Local energies of the spin-½ Heisenberg branched chain with a field along z

Each cell n ∈ ℤ has spins aₙ, bₙ and cₙ of length ½ (ħ = 1), and

H = Σₙ [aₙ·cₙ + cₙ·aₙ₊₁ + 0.5 aₙ·bₙ − 0.5 (aᶻₙ + bᶻₙ + cᶻₙ)].

Bound the ground-state energy per cell, e, by Barta's inequality with Jastrow functions.

Bounds are rounded outwards (lower ones down, upper ones and ⟨H⟩ up), but a fraction's decimal after ≈ is rounded to the nearest. Gaps come from the printed bounds.

Turning every aₙ by π about z leaves no positive off-diagonal element. The ground state is then nonnegative, so for any ψ > 0, e is an average of the local energy Hψ/ψ per cell over configurations, and at least its minimum. A pattern lists the sites in the order a₁, b₁, c₁, a₂, … and repeats.

For ψ = 1 the local energy is −0.125 on ↑↑↑, −1.625 on ↑↑↓, −2.125 on ↓↑↑, 0.375 on ↓↑↓ and −1.125 on ↓↓↑, and a search of all patterns finds nothing lower than −2.125.

For ψ = Πₙ u^(bᶻₙ + cᶻₙ), lowering aᶻₙ and raising cᶻₙ multiplies ψ by u; lowering cᶻₙ and raising aᶻₙ₊₁, by u⁻¹; lowering aᶻₙ and raising bᶻₙ, by u.

pattern | local energy | at u = 11/9
↑↑↑ | −0.125 | −0.1250
↑↑↓ | −0.625 − u | −1.8472
↑↓↑ | 0.125 − 0.25u | −0.1806
↑↓↓ | −0.375 − 1.25u | −1.9028
↓↑↑ | −0.875 − 1.25u⁻¹ | −1.8977
↑↑↓↑↓↓ | −0.5 − 1.125u | −1.8750

Each piece of the local energy depends on at most three consecutive spins, so a configuration is a path through overlapping words, and the lowest is a cycle. The table shows a few, including the lowest from a search of them all, the pattern ↑↓↓, so e ≥ −137/72 ≈ −1.9028.

For ψ = Πₙ u^(bᶻₙ) v^(2 aᶻₙbᶻₙ) w^(2 (aᶻₙcᶻₙ + cᶻₙaᶻₙ₊₁)), lowering aᶻₙ and raising cᶻₙ multiplies ψ by v^(−2bᶻₙ) w^(−2cᶻₙ₋₁ + 2aᶻₙ₊₁); lowering cᶻₙ and raising aᶻₙ₊₁, by v^(2bᶻₙ₊₁) w^(−2aᶻₙ + 2cᶻₙ₊₁); lowering aᶻₙ and raising bᶻₙ, by u w^(−2cᶻₙ₋₁ − 2cᶻₙ).

pattern | local energy | at u = 5/2, v = 3/4, w = 3/4
↑↑↑ | −0.125 | −0.1250
↑↑↓ | −0.625 − v⁻¹w² | −1.3750
↑↓↑ | 0.125 − 0.25uw⁻² | −0.9861
↑↓↓ | −0.375 − vw² − 0.25uw² | −1.1484
↓↑↑ | −0.875 − 0.25u⁻¹w² − vw² | −1.3531
↑↑↑↓↑↓ | −0.25 − 0.125u⁻¹ − 0.25(v⁻¹w⁻² + vw⁻²) | −1.2259
↑↑↑↓↓↓ | 0.125 − 0.5v⁻¹w⁻² | −1.0602
↑↓↑↓↑↑ | −0.375 − 0.125(u⁻¹w² + uw⁻²) − 0.5v | −1.3337

With words of six spins, the search finds no cycle below the pattern ↑↑↓, so e ≥ −1.375.

A matrix-product state of bond dimension 32 gives e ≤ −1.244. Each row below optimizes one factor for every product of z components of its type, but for the conserved total, whose factor affects only ⟨H⟩ and is tuned for that. Distances count places in the order above. The factors printed above were simplified, so a row of the same type can do better. A gap is the distance to −1.244 as a fraction of |e| ≈ 1.244.

products | factors | e ≥ | gap | some lowest patterns | ⟨H⟩ in ψ | time without ⟨H⟩
one site | 2 | −1.900 | 53% | ↑↓↓, ↓↑↑ | −0.759 | 0.01 s
pairs, distance ≤ 1 | 5 | −1.505 | 21% | ↑↑↓, ↓↑↑, ↑↑↓↓↑↑ | −0.982 | 0.03 s
pairs, distance ≤ 2 | 8 | −1.313 | 5.5% | ↑↑↓, ↓↑↑, ↑↑↑↓↑↓ | −1.084 | 0.05 s
pairs, distance ≤ 3 | 11 | −1.310 | 5.3% | ↑↑↓, ↓↑↑, ↑↑↑↓↑↓ | −1.106 | 0.1 s
pairs, distance ≤ 4 | 14 | −1.294 | 4.0% | ↑↑↓, ↓↑↑, ↑↑↑↓↑↓ | −1.132 | 0.2 s
pairs, distance ≤ 5 | 17 | −1.279 | 2.8% | ↑↑↓, ↓↑↑, ↑↓↑↓↑↑ | −1.145 | 0.9 s
degree ≤ 4, distance ≤ 2 | 11 | −1.311 | 5.4% | ↑↑↓, ↑↓↑, ↓↑↑ | −1.082 | 0.1 s
degree ≤ 4, distance ≤ 3 | 23 | −1.307 | 5.1% | ↑↑↓, ↓↑↑, ↑↑↑↓↑↓ | −1.153 | 0.5 s

So local energies and that state give −1.279 ≤ e ≤ −1.244. The lower bound comes from the optimized factors of the row “pairs, distance ≤ 5”, by a separate certificate that is not printed. For comparison, locally translation-invariant density matrices on nine spins give e ≥ −1.259 (0.6 s), a gap of 0.015, which is 2.3 times narrower than the 0.035 of local energies. Altogether, with those density matrices, −1.259 ≤ e ≤ −1.244.